10 repelling beads joined by 15 springs

Classical beads a to j move in three dimensions. Each of the springs ab, af, ag, ah, bc, bd, be, de, dg, dj, ef, ei, fg, fh, gh has the energy r²/2, and each of the 45 pairs of beads adds −ln r, r being their distance. Springs can cross. Enclose the lowest energy E₀.

Bounds are rounded outwards (lower ones down, upper ones up), the best c down, and energies in other dimensions up. Gaps come from the printed bounds.

For any w > 0, −ln r ≥ m(w) − wr²/2 with m = (1 + ln w)/2, and equality at w = 1/r². Giving each pair a weight w leaves Σ m(w) plus a quadratic form in the positions, with the matrix Ω = L − L(w), where L is the springs' graph Laplacian and L(w) that of the weights. So Ω ⪰ 0 proves E₀ ≥ Σ m(w).

Equal weights. The degrees are 4, 4, 1, 4, 4, 4, 4, 3, 1, 1, and det(λ − L) = λ(λ³ − 8λ² + 18λ − 10)(λ³ − 11λ² + 33λ − 19)². Its lowest nonzero root, 0.75086, must cover the eigenvalue 10w of L(w), so w = 0.07508 (rounded down) and E₀ ≥ −35.76.

Paths. There are 15, 18, 12 pairs at graph distances D = 1, 2, 3. Try w = c/D². By Cauchy–Schwarz a pair's r² is at most D times the sum of r² along a shortest path, so it loads each spring there by c/D, shared equally among such paths. The loads, divided by c, are
bc dj ei: 1 + 3/2 + 5/3 = 4.1667
ab dg ef: 1 + 4/2 + 3/3 = 4
bd be de: 1 + 3/2 + 2/3 = 3.1667
af ag ah fg fh gh: 1 + 1/2 + 1/3 = 1.8333
Loads up to 1 keep Ω ⪰ 0, so c ≈ 0.2400. The unrounded c gives m ≈ −0.2136, −0.9067, −1.3122 and E₀ ≥ −35.28. Testing Ω directly allows c = 0.3308, for −28.06.

Free weights. E is convex in the Gram matrix of the beads, so its minimum in 9 dimensions is easy to find, and its unrounded distances give the best w, here rounded down.
pairs | D | r | w | m
ab dg ef | 1 | 2.115 | 0.223 | −0.2503
af ag fg | 1 | 1.131 | 0.781 | 0.3764
ah fh gh | 1 | 1.292 | 0.599 | 0.2438
bc dj ei | 1 | 2.131 | 0.22 | −0.2571
bd be de | 1 | 1.743 | 0.329 | −0.0558
ac fi gj | 2 | 3.857 | 0.0672 | −0.8500
ad ae bf bg df eg | 2 | 2.538 | 0.155 | −0.4322
bh dh eh | 2 | 3.354 | 0.0888 | −0.7107
bi bj cd ce di ej | 2 | 3.619 | 0.0763 | −0.7865
ai aj cf cg fj gi | 3 | 4.520 | 0.0489 | −1.0090
ch hi hj | 3 | 5.147 | 0.0377 | −1.1390
ci cj ij | 3 | 4.908 | 0.0415 | −1.0910
Ω has the diagonal 1.141, 2.348, 0.342, 2.348, 2.348, 1.141, 1.141, 0.824, 0.342, 0.342, and exact elimination finds only the positive pivots 1.14, 1.82, 0.04, 1.52, 0.05, 0.788, 0.685, 0.001, 0.0004. So E₀ ≥ −24.568. Weights of 14 digits (<0.01 s) give −24.546430, and with the best of 150 descents in 3D,
−24.546430 ≤ E₀ ≤ −24.546429.

Relative to the spring energy, which the virial theorem fixes at 22.5, the gap is 50% with equal weights, 48% with paths, 16% with the best c and under 0.0001% with free weights. The relaxed optimum spans 3 dimensions (numerically), with Σx² = 23.1, 14.2, 14.2 along its principal axes. The best energies found in 1D (−14.2020) and in 2D (−23.4987) obey the same bound.